Three proposed lower bounds for masses 1, 1 and 1 and charges −1, −1 and 5

In the 3D continuum (ħ = 1), three particles with masses 1, 1 and 1 and charges −1, −1 and 5 have
H = p₁²/2 + p₂²/2 + p₃²/2 + 1/r₁₂ − 5/r₁₃ − 5/r₂₃.
E is the bottom of the spectrum at zero total momentum, with no exchange symmetry imposed.
Test these claims.
(a) With reduced masses 1/2 and 1/2, the cross term p₁·p₂ vanishes for s orbitals and the repulsion is positive, so E ≥ −25/4 − 25/4.
(b) p₃² = (p₁ + p₂)² ≤ 2p₁² + 2p₂² decouples the particles, with masses 1/3 and 1/3. Dropping the repulsion, E ≥ −(1/3)·5²/2 − (1/3)·5²/2.
(c) Particle 1 has at least −25/4, and screens particle 2's attraction from 5 to 4, so E ≥ −25/4 − (1/2)·4²/2.

Final and intermediate bounds are rounded outwards (lower ones down, upper ones up), with their coefficients rounded in the safe direction. The gap comes from the printed bounds.

1. A trial state. Any state's mean energy bounds E from above. Put r₁₂ = x + y, r₁₃ = x + z, r₂₃ = y + z, with volume r₁₂r₁₃r₂₃ dx dy dz. For the weight exp(−αx − βy − γz), let Π = αβγ. In units of 1/Π³, the overlap (the integral of 1) is 2(α + β + γ)(αβ + αγ + βγ) − 4Π, and the integral of 1/r₁₂ is 2α²β² + (α + β + γ)Π. By parts, ψ = e^(−F) has ⟨p²⟩ = ⟨∇²F⟩/2. Between two exponentials with exponents a, b and a′, b′ at a particle, its p² gives (a + b)(a′ + b′) − (ab′ + a′b)(1 − cos θ), with θ the angle there, and the integral of 1 − cos θ₁ is 4α²(β + γ). Take ψ = φ + χ, with φ = exp(−r₁₂ − 2r₁₃ − 4r₂₃) and χ = exp(−r₁₂ − 4r₁₃ − 2r₂₃).
φ² has (α, β, γ) = (6, 10, 12), Π = 720 and overlap 2·28·252 − 4·720 = 11232. 1/r₁₂ gives 2·60² + 20160 = 27360, 1/r₁₃ gives 2·72² + 20160 = 30528 and 1/r₂₃ gives 2·120² + 20160 = 48960.
Then p₁² gives 27360 + 2·30528 = 88416, p₂² gives 27360 + 4·48960 = 223200 and p₃² gives 2·30528 + 4·48960 = 256896. The kinetic energy is (1/2)·88416 + (1/2)·223200 + (1/2)·256896 = 284256 and the net attraction is −27360 + 5·30528 + 5·48960 = 370080.
φχ has (α, β, γ) = (8, 8, 12), Π = 768 and overlap 2·28·256 − 4·768 = 11264. 1/r₁₂ gives 2·64² + 21504 = 29696, 1/r₁₃ gives 2·96² + 21504 = 39936 and 1/r₂₃ gives 2·96² + 21504 = 39936. The three 1 − cos θ give 5120, 5120 and 9216.
Then p₁² gives 15·11264 − 6·5120 = 138240, p₂² gives 15·11264 − 6·5120 = 138240 and p₃² gives 36·11264 − 20·9216 = 221184. The kinetic energy is (1/2)·138240 + (1/2)·138240 + (1/2)·221184 = 248832 and the net attraction is −29696 + 5·39936 + 5·39936 = 369664.
χ² mirrors φ², so φχ counts with the relative weight (15/16)³ ≈ 0.82397461. The sums are about 20513.25 for the norm, 489287.3 for the kinetic energy and 674673.8 for the attraction.
Multiplying the exponents by λ gives ⟨H⟩ ≤ 23.8523λ² − 32.8896λ. At λ ≈ 0.6894, E ≤ −32.8896²/(4·23.8523) ≤ −11.337.

2. A bound that holds. Dropping p₃²/2 leaves the masses 1 and 1 around a fixed centre. Without 1/r₁₂ the ground state is exp(−5r₁₃ − 5r₂₃), at −25/2 − 25/2 = −25, and the next level is 75/8 higher. The bare ground state has ⟨r₁₂⟩ = 35/(16·5) = 7/16, so by Cauchy–Schwarz 1/r₁₂ is at least 1/(7/16) times its projector. That lifts this one state and leaves the next level where it is.
E ≥ −25 + min(1/(7/16), 75/8) = −159/7 ≥ −22.715.

3. The claims.
(a) comes to −12.5, which the bounds here don't decide. The argument fails. The term p₁·p₂ takes both signs, and a correlated state can make it negative.
(b) comes to −8.334 (rounded down), and is false: the trial state lies at least 3.003 below it. That raises the kinetic energy, where a lower bound has to lower it.
(c) comes to −10.25, and is false: the trial state lies at least 1.087 below it. By Newton's theorem 1/r₂₃ is the most that a spherical cloud can repel, so this is an upper bound.

Result: −22.715 ≤ E ≤ −11.337. The gap is 100% of the trial state's total binding, 11.337.